A particle in a floor plan of seven rectangles

· A · B ·
C D E F G

The columns are 2, 4, 3, 1 and 4 wide, and the rows, from the top, 1 and 2 high. Bound the lowest eigenvalue λ of the continuum −∇² in the lettered region, with ψ = 0 on its walls. How much does λ rise when one rectangle is removed?

Bounds, including those on each rise, are rounded outwards (lower ones down, upper ones up). Gaps and rises come from the printed bounds.

Enlarging the region lowers λ, so the enclosing 14×3 box gives λ ≥ π²(1/196 + 1/9) ≥ 1.146. Rounding it into a disc of the same area 33 also lowers it (Faber–Krahn), so λ ≥ 2.4048²π/33 ≥ 0.5505. Along a wall-to-wall chord of length ℓ, the kinetic energy is at least π²/ℓ² per unit probability. Summed over the axis-parallel chords through a point, 1/ℓ² is 1/196 + 1/9 = 205/1764 in D and F; 1/16 + 1/9 = 25/144 in A; 1/196 + 1/4 = 25/98 in C, E and G; 1/9 + 1 = 10/9 in B. So λ ≥ 205π²/1764 ≥ 1.146.

The inscribed 4×3 rectangle AD gives λ ≤ 25π²/144 ≤ 1.714. A better trial state mixes the normalized ground states of two rectangles, each extended by zero: u₁ on AD (4×3, level 1.714) and u₂ on CDEFG (14×2, level 2.518). Where they overlap, (∫uᵢuⱼ, ∫∇uᵢ·∇uⱼ) is (0.422, 0.486) for u₁u₂. These are rounded to the safe side, and ψ = 10u₁ + 3u₂ has ∫ψ² ≥ 134.32 and ∫|∇ψ|² ≤ 223.222, so λ ≤ 1.662.

Hersch's method gives each shared edge its own number p, and adds p∫ψ² over that edge to the energy on one side and −p∫ψ² on the other, which changes nothing in total. Each rectangle then separates into intervals with these Robin coefficients at their ends (∞ at walls), and λ is at least the lowest rectangle's level. The table gives each interval's two coefficients and its ground state, with rounded constants and coordinates measured within the rectangle, and adds up the exact levels, each rounded down.

rectangle | x ends: ground state | y ends: ground state | level ≥
A | (∞, ∞): sin(πx/4) | (−0.7, ∞): sin(0.921(1−y)) | 0.616 + 0.847 = 1.463
B | (∞, ∞): sin(πx) | (−2.9, ∞): sinh(2.88(1−y)) | 9.869 − 8.306 = 1.563
C | (∞, −1): sinh(0.958x) | (∞, ∞): sin(πy/2) | −0.917 + 2.467 = 1.550
D | (1, 1): sin(0.538x + 0.49) | (∞, 0.7): sin(1.07y) | 0.289 + 1.153 = 1.442
E | (−1, 0.7): cosh(1.00(3−x) + 0.87) | (∞, ∞): sin(πy/2) | −1.002 + 2.467 = 1.465
F | (−0.7, 1): sinh(0.604(1−x) + 0.70) | (∞, 2.9): sin(1.35y) | −0.365 + 1.829 = 1.464
G | (−1, ∞): sinh(0.999(4−x)) | (∞, ∞): sin(πy/2) | −0.999 + 2.467 = 1.468

Hence λ ≥ 1.442, set by D. Subdividing tightens this. Each row below uses the optimal p on its grid for the lower bound, and Rayleigh–Ritz with piecewise biquadratic functions for the upper one. Graded parts grow as 1:3:5:… from both ends.

parts per side | numbers p | functions | lower | upper | gap/upper | time
1 | 6 | 13 | 1.450 | 1.542 | 6.0% | 10 ms
2 equal | 40 | 81 | 1.458 | 1.524 | 4.3% | 20 ms
4 equal | 192 | 385 | 1.481 | 1.515 | 2.2% | 40 ms
8 equal | 832 | 1665 | 1.495 | 1.512 | 1.1% | 0.1 s
8 graded | 832 | 1665 | 1.5029 | 1.5096 | 0.44% | 0.1 s
16 graded | 3456 | 6913 | 1.5072 | 1.5093 | 0.14% | 0.5 s

The certificate's 1.442 closes 81% of the gap between the chords' 1.146 and the upper bound 1.5093.

Removing a rectangle can only raise λ. The same method encloses the new level, here for five of the rectangles, favouring the well-occupied ones, beside the (uncertified) probability that each held before. Rises are measured from [1.5072, 1.5093].

removed | probability | lower | upper | rise
A | 16% | 2.448 | 2.452 | 62% to 63%
B | <0.1% | 1.506 | 1.510 | at most 0.19%
C | 1.8% | 1.590 | 1.593 | 5.3% to 5.7%
D, which cuts off A and C | 80% | 2.503 | 2.508 | 65% to 67%
E, which cuts off ACD | 2.2% | 1.593 | 1.596 | 5.5% to 5.9%